(s + d)⊗h pseudo-Jahn–Teller model with anharmonicity: lowest level of a sector

A level |s⟩ (σz = −1) and five degenerate levels |i⟩ (σz = +1) are mixed by five degenerate vibrations aᵢ. Their number of quanta, N = Σaᵢ†aᵢ, has no cut-off, and in units of one quantum
H = N + 1.5σz + 0.25N(N − 1) + 0.2Σᵢ(|s⟩⟨i| + |i⟩⟨s|)(aᵢ + aᵢ†).
Enclose the lowest energy E among the states that H connects to |s⟩ with no quanta.

Bounds are rounded outwards (lower ones down, upper ones up). Gaps, misses and percentage errors come from the printed numbers.

Rotations and reflections leave one state for each N: (Σaᵢ†²)ʲ on the starting state for N = 2j, and Σaᵢ†|i⟩⟨s| on that for N = 2j+1. Raising an |s⟩ state gives Σaᵢaᵢ† = N + 5 as the squared norm, and lowering it gives N. In this chain d(n) = ⟨n|H|n⟩ and β(n) = ⟨n−1|H|n⟩², counting sites from 0.
d(2j) = 2j − 1.5 + 0.25(2j)(2j−1) = j² + 1.5j − 1.5, β(2j) = 0.04(2j).
d(2j+1) = (2j+1) + 1.5 + 0.25(2j+1)(2j) = j² + 2.5j + 2.5, β(2j+1) = 0.04(2j+5).
Thus d = −1.5, 2.5, 1, 6, 5.5, 11.5, 12, 19, … and β = 0, 0.2, 0.08, 0.28, 0.16, 0.36, 0.24, 0.44, ….

For any weight q > 0, a link can lower the energy by at most qψ(n)² + (β/q)ψ(n−1)², by a completed square. So H ≥ diag R, with R(n) = d(n) − q(n) − β(n+1)/q(n+1) and q(0) = 0. The weights q(2j) = 0.8(2j) and q(2j+1) = 0.8(2j+5) give
R(2j) = j² + 1.5j − 1.5 − 0.8(2j) − 0.05 = j² − 0.1j − 1.55,
R(2j+1) = j² + 2.5j + 2.5 − 0.8(2j+5) − 0.05 = j² + 0.9j − 1.55.
So R = −1.55, −1.55, −0.65, 0.35, 2.25, … and E ≥ R(0) = −1.55.

Now keep sites 0 to 3 exact. For the tail, q(2j) = 2j and q(2j+1) = 2j+5 give
R(2j) = j² + 1.5j − 1.5 − 2j − 0.04 = j² − 0.5j − 1.54,
R(2j+1) = j² + 2.5j + 2.5 − (2j+5) − 0.04 = j² + 0.5j − 2.54.
Beyond site 3, R(n) ≥ R(4) = 1.46 ≥ x = −1.5499, so there the pivots of H − x, eliminated inwards by p(n) = d(n) − x − β(n+1)/p(n+1), are at least q(n). From q(4) = 4, rounding down:
p(3): 7.5499 − 0.16/4 → 7.5099
p(2): 2.5499 − 0.28/7.5099 → 2.5126
p(1): 4.0499 − 0.08/2.5126 → 4.018
p(0): 0.0499 − 0.2/4.018 → 0.0001
All are positive, so E ≥ −1.5499. The state ψ = (100, −11, 1) has Σψ² = 10122 and Σdψ² = −15000 + 302.5 + 1 = −14696.5, and the links subtract 2(1100√0.2 + 11√0.08) ≥ 990, so ⟨H⟩ ≤ (−14696.5 − 990)/10122 ≤ −1.5497.

The coupling lowers the level by S = d(0) − E ≈ 0.0498. Each row is a separate certificate, whose pivots keep more digits than the worked ones.
last site kept | lower (pivots) | upper (chain cut there) | gap/S | time
1 | −1.54988 | −1.54939 | 0.0098 | 3 ms
2 | −1.5497773 | −1.5497711 | 1.2e-4 | 4 ms
3 | −1.549776802 | −1.549776771 | 6.2e-7 | 3 ms

The bound −1.55 misses by 0.45% of S, of which 63% is ⟨R⟩ − R(0) and 37% the dropped squares. Uncertified, ⟨N⟩ ≈ 0.0125 and ⟨σz⟩ ≈ −0.976.

Second-order perturbation theory about site 0 gives −1.5 − 0.2/4 ≈ −1.550000, which is too low by 0.45% of S. Fourth order adds (0.2/4²)(0.2/4 − 0.08/2.5) ≈ 0.000225, and the sum, −1.549775, is too high by 0.0036% of S.

With the couplings scaled by λ, new round weights, and the miss and S taken from each row's upper bound:
λ | bound from the least R | E | its miss/S
0.25 | −1.503125000 | [−1.503124123, −1.503124120] | 0.028%
0.5 | −1.5125000 | [−1.5124860, −1.5124859] | 0.11%
1.5 | −1.61250 | [−1.61139, −1.61138] | 1.0%
2 | −1.70000 | [−1.69652, −1.69651] | 1.8%
3 | −1.9500 | [−1.9331, −1.9330] | 3.9%